Critical couplings of the tail 1/r⁵ with interior 2 − r, from Birman–Schwinger traces

In the continuum in three dimensions, H = −∇² − g v(r) (ħ = 1, mass ½), with v(r) = 2 − r for r < 1 and v(r) = 1/r⁵ beyond. Bound states with ℓ = 0 appear at couplings g₁ < g₂ < …. Bound the first two from the sums Tₙ = Σⱼ gⱼ⁻ⁿ, then repeat for ℓ = 1 and for ℓ = 2.

Bounds are rounded outwards (lower ones down, upper ones up). Percentages come from the printed numbers.

At zero energy and r < 1 the radial function is f, with f″ + 2f′/r = −g v f and f(0) = 1, and for r > 1 the decaying radial function is h/r, with h″ = −g v h and h(∞) = 1. They match when the Jost function D(g) = f h + (f′h − f h′), at r = 1, vanishes. In f = Σ(−g)ⁿfₙ and h = Σ(−g)ⁿhₙ, each order multiplies by v and then turns r^p into r^(p+2)/((p + 2)(p + 3)) inside, and r^(−p) into r^(2−p)/((p − 2)(p − 1)) outside. With D = Σ(−g)ⁿdₙ:

f₁ = r²/3 − r³/12 and h₁ = 1/(12r³), so at r = 1, f₁ = 1/4, f₁′ = 5/12, h₁′ = −1/4
d₁ = 2/3 + 1/3 = 1
f₂ = r⁴/30 − r⁵/60 + r⁶/504 and h₂ = 1/(504r⁶), so at r = 1, f₂ = 47/2520, f₂′ = 13/210, h₂′ = −1/84
d₂ = 29/360 + 17/144 + 1/72 = 17/80 = 0.2125
f₃ = r⁶/630 − r⁷/840 + 13r⁸/45360 − r⁹/45360 and h₃ = 1/(45360r⁹), so at r = 1, f₃ = 1/1512, f₃′ = 149/45360, h₃′ = −1/5040
d₃ = 179/45360 + 43/3780 + 13/3024 + 1/4536 = 5/252 ≈ 0.01984127
d₄ = 14617/13970880, d₅ ≈ 0.00003550636

Decimals are shown rounded, and later steps use unrounded values. D is the determinant Π(1 − g/gⱼ) of a positive kernel, so T₁ = d₁, T₂ = d₁T₁ − 2d₂, and so on by Newton's identities:

T₂ = 1 − 17/40 = 23/40 = 0.575
T₃ = 23/40 − 17/80 + 5/84 = 709/1680 ≈ 0.4220238
T₄ = 709/1680 − 391/3200 + 5/252 − 14617/3492720 ≈ 0.3154926
T₅ ≈ 0.2363525

Positivity means Tₙ^(−1/n) < g₁ < Tₙ₋₁/Tₙ. By Bonferroni's inequalities, the first zero of D cut off at order n is a lower bound for odd n and an upper one for even n. A validated node count gives 1.33441890 < g₁ < 1.33441891, and brackets give each printed bound's relative error, from the middle of that interval.

n | Tₙ^(−1/n) | Tₙ₋₁/Tₙ | zero at order n
1 | 1.00 (25%) | none | 1.00 (25%)
2 | 1.318 (1.2%) | 1.74 (30%) | 1.45 (8.7%)
3 | 1.3331 (0.099%) | 1.363 (2.1%) | 1.3285 (0.44%)
4 | 1.33429 (0.0097%) | 1.3377 (0.25%) | 1.33470 (0.021%)
5 | 1.334405 (0.0010%) | 1.33484 (0.032%) | 1.3344101 (0.00066%)

Four traces also define a 2×2 Ritz problem, (T₁ − gT₂)(T₃ − gT₄) = (T₂ − gT₃)², or g² − 22.04169g + 27.66188 = 0. Its roots G₁ ≈ 1.33595 and G₂ ≈ 20.706 give g₁ ≤ 1.3360, 2.1 times closer than T₃/T₄, and g₂ ≤ 20.8. Taking G₂⁻⁴ ≈ 5.44×10⁻⁶ out of T₄ raises that trace's bound from 1.334297 to g₁ ≥ 1.334303, which removes 4.9% of its error. Taking G₁⁻² ≈ 0.56030 out of T₂ gives g₂ ≥ 8.24, which is 15% below the node count's g₂ ≈ 9.7418.

For ℓ = 1, the divisors are (p + 2)(p + 5) and (p − 2)(p + 1), and D = f h + (f′h − f h′)/3:
f₁ = r²/5 − r³/18 and h₁ = 1/(18r³), so at r = 1, f₁ = 13/90, f₁′ = 7/30, h₁′ = −1/6
d₁ = 2/9 + 1/9 = 1/3 ≈ 0.3333333
f₂ = r⁴/70 − 7r⁵/900 + r⁶/972 and h₂ = 1/(972r⁶), so at r = 1, f₂ = 641/85050, f₂′ = 277/11340, h₂′ = −1/162
d₂ = 127/8100 + 11/540 + 1/324 = 317/8100 ≈ 0.03913580
f₃ = r⁶/1890 − 47r⁷/110250 + 239r⁸/2138400 − r⁹/104976 and h₃ = 1/(104976r⁹), so at r = 1, f₃ ≈ 0.000205036, f₃′ = 112139/112266000, h₃′ = −1/11664
d₃ = 138367/257191200 + 3949/3061800 + 23/43740 + 1/26244 = 68347/28576800 ≈ 0.002391695
d₄ ≈ 0.00009030615
T₂ = 1/9 − 317/4050 = 133/4050 ≈ 0.03283951
T₃ = 133/12150 − 317/24300 + 68347/9525600 = 9671/1905120 ≈ 0.005076321
T₄ ≈ 0.00169210688 − 0.00128520043 + 0.00079723179 − 0.00036122460 ≈ 0.0008429136
Then g² − 59.76837g + 320.9865 = 0, so 5.869 ≤ g₁ ≤ 5.967 and, from T₂, 14.5 ≤ g₂ ≤ 53.9.

For ℓ = 2, the divisors are (p + 2)(p + 7) and (p − 2)(p + 3), and D = f h + (f′h − f h′)/5:
f₁ = r²/7 − r³/24 and h₁ = 1/(24r³), so at r = 1, f₁ = 17/168, f₁′ = 9/56, h₁′ = −1/8
d₁ = 2/15 + 1/15 = 1/5 = 0.2
f₂ = r⁴/126 − 19r⁵/4200 + r⁶/1584 and h₂ = 1/(1584r⁶), so at r = 1, f₂ = 1121/277200, f₂′ = 179/13860, h₂′ = −1/264
d₂ = 167/25200 + 163/20160 + 1/720 = 541/33600 ≈ 0.01610119
f₃ = r⁶/4158 − 107r⁷/529200 + 401r⁸/7207200 − r⁹/199584 and h₃ = 1/(199584r⁹), so at r = 1, f₃ = 20191/227026800, f₃′ = 1321/3088800, h₃′ = −1/22176
d₃ = 30469/174636000 + 3137/8316000 + 107/665280 + 1/71280 = 84589/116424000 ≈ 0.0007265598
d₄ ≈ 0.00002125792
T₂ = 1/25 − 541/16800 = 131/16800 ≈ 0.007797619
T₃ = 131/84000 − 541/168000 + 84589/38808000 = 1007/1940400 ≈ 0.0005189652
T₄ ≈ 0.000103793032 − 0.000125550950 + 0.000145311963 − 0.000085031690 ≈ 0.00003852236
Then g² − 117.7732g + 1384.198 = 0, so 12.693 ≤ g₁ ≤ 13.25 and, from T₃, 22.4 ≤ g₂ ≤ 104.6.

In these two cases node counts give g₁ ≈ 5.8824 and 12.791, and g₂ ≈ 19.331 and 31.451, so g₂/g₁ goes from 7.30 to 3.29 and 2.46. Bargmann's 1/T₁ now falls short of g₁ by 49% and 61%, and T₂^(−1/2) by 6.2% and 11%. These intervals don't order the second ℓ = 0 level and the first ℓ = 2 level, which the node count puts at g ≈ 9.7418 and 12.791.